Comparing ten minima of two electrons on three charges 2/3

Two electrons move in the continuum around fixed charges 2/3, 2/3 and 2/3. In atomic units Ĥ has their kinetic energy and all Coulomb energies, including C/R among the centres. E(R) is the lowest level of the symmetry named:
(a) X(1) and X(3) are each a distance R from X(2), at an angle of 120°: ¹B₁ of C2v, in the yz plane
(b) X(1) and X(3) are each a distance R from X(2), at an angle of 120°: ¹B₂ of C2v, in the yz plane
(c) X(1) and X(3) are each a distance R from X(2), at an angle of 120°: ³A₁ of C2v
(d) X(1) and X(3) are each a distance R from X(2), at an angle of 120°: ³B₁ of C2v, in the yz plane
(e) X(1) and X(3) are each a distance R from X(2), at an angle of 120°: ³B₂ of C2v, in the yz plane
(f) X(1), X(2) and X(3) form an equilateral triangle of side R: ¹E′ of D3h
(g) X(1), X(2) and X(3) form an equilateral triangle of side R: ¹A₂″ of D3h
(h) X(1), X(2) and X(3) form an equilateral triangle of side R: ³A₁′ of D3h
(i) X(1), X(2) and X(3) form an equilateral triangle of side R: ³E′ of D3h
(j) X(1), X(2) and X(3) form an equilateral triangle of side R: ³A₂″ of D3h
How do their minima over R compare?

Bounds are rounded outwards (lower ones down, upper ones up). Differences between minima and their percentages come from the printed bounds.

At sizes chosen from an uncertified scan of each curve, correlated Gaussians give upper bounds. Lower bounds come from Bazley's projection of the repulsion, or from Temple's inequality weighted by the inverse kinetic energy, with Bazley's bound on the next level of the same symmetry. Near each minimum:

curve | C | enclosures of E at sizes R
(a) | 2·(4/9)/1 + (4/9)/1.732 ≈ 1.145 | [−0.417481, −0.417143] at 2.23, [−0.418165, −0.417796] at 2.37, [−0.417481, −0.417176] at 2.53
(b) | 2·(4/9)/1 + (4/9)/1.732 ≈ 1.145 | [−0.4925424, −0.4925285] at 3.61, [−0.4925647, −0.4925524] at 3.7, [−0.4925450, −0.4925313] at 3.78
(c) | 2·(4/9)/1 + (4/9)/1.732 ≈ 1.145 | [−0.4842872, −0.4842767] at 5.05, [−0.48430206, −0.48429297] at 5.15, [−0.4842886, −0.4842779] at 5.22
(d) | 2·(4/9)/1 + (4/9)/1.732 ≈ 1.145 | [−0.437623, −0.437509] at 2.27, [−0.4377422, −0.4376616] at 2.34, [−0.437738, −0.437541] at 2.4, [−0.4374847, −0.4374061] at 2.43
(e) | 2·(4/9)/1 + (4/9)/1.732 ≈ 1.145 | [−0.59625352, −0.59625084] at 2.713, [−0.59625842, −0.59625565] at 2.73, [−0.59625383, −0.59625130] at 2.74
(f) | 3·(4/9)/1 ≈ 1.333 | [−0.480825548, −0.480824547] at 6.97, [−0.48082777, −0.48082663] at 7, [−0.480825538, −0.480824720] at 7.065
(g) | 3·(4/9)/1 ≈ 1.333 | [−0.4286203, −0.4285589] at 2.51, [−0.4287614, −0.4286919] at 2.58, [−0.4286475, −0.4285742] at 2.645
(h) | 3·(4/9)/1 ≈ 1.333 | [−0.43776597, −0.43776275] at 2.448, [−0.43777196, −0.43776882] at 2.46, [−0.43776755, −0.43776334] at 2.475
(i) | 3·(4/9)/1 ≈ 1.333 | [−0.54509615, −0.54509353] at 3.37, [−0.54510109, −0.54509819] at 3.4, [−0.54509604, −0.54509288] at 3.415
(j) | 3·(4/9)/1 ≈ 1.333 | [−0.4510133, −0.4509874] at 2.53, [−0.4510559, −0.4510304] at 2.57, [−0.4510122, −0.4509796] at 2.61

Scaling lengths by R turns R²Ĥ into a kinetic energy plus R times a fixed potential, so R²E is concave and lies above its chords. The chords through those sizes bound the minimum, and chords through further ones, which are not listed, show that E is higher in the rest of the range given. Where that range is open at one end or both, bounds without the electrons' repulsion cover what remains. A minimum over less than all R may be only local.

curve | sizes solved | range | R at the minimum | minimum | above (e)
(a) | 7 | R ≤ 2.85 | 2.23 to 2.53 | [−0.41833, −0.417796] | [0.17792565, 0.1784661] (±0.15%)
(b) | 23 | all R | 3.61 to 3.78 | [−0.492629, −0.4925524] | [0.10362665, 0.1037097] (±0.040%)
(c) | 23 | all R | 5.05 to 5.22 | [−0.4843416, −0.48429297] | [0.11191405, 0.11196913] (±0.025%)
(d) | 12 | R ≤ 16 | 2.27 to 2.43 | [−0.437811, −0.4376616] | [0.15844465, 0.1586005] (±0.049%)
(e) | 15 | all R | 2.713 to 2.74 | [−0.5962621, −0.59625565] | —
(f) | 26 | R ≤ 43 | 6.97 to 7.065 | [−0.4808370, −0.48082663] | [0.11541865, 0.11543547] (±0.0073%)
(g) | 10 | R ≤ 14 | 2.51 to 2.645 | [−0.428789, −0.4286919] | [0.16746665, 0.1675702] (±0.031%)
(h) | 12 | R ≤ 12 | 2.448 to 2.475 | [−0.4377741, −0.43776882] | [0.15848155, 0.15849328] (±0.0037%)
(i) | 17 | all R | 3.37 to 3.415 | [−0.5451095, −0.54509819] | [0.05114615, 0.05116391] (±0.017%)
(j) | 10 | R ≤ 11 | 2.53 to 2.61 | [−0.451067, −0.4510304] | [0.14518865, 0.1452317] (±0.015%)

The minima are ordered (e) < (i) < (b) < (c) < (f) < (j) < {(d), (h)} < (g) < (a), with overlapping enclosures in braces. At R = 2.73, (e) is at least 0.05114615 below each of the others anywhere in its range. Nothing is proved about other shapes.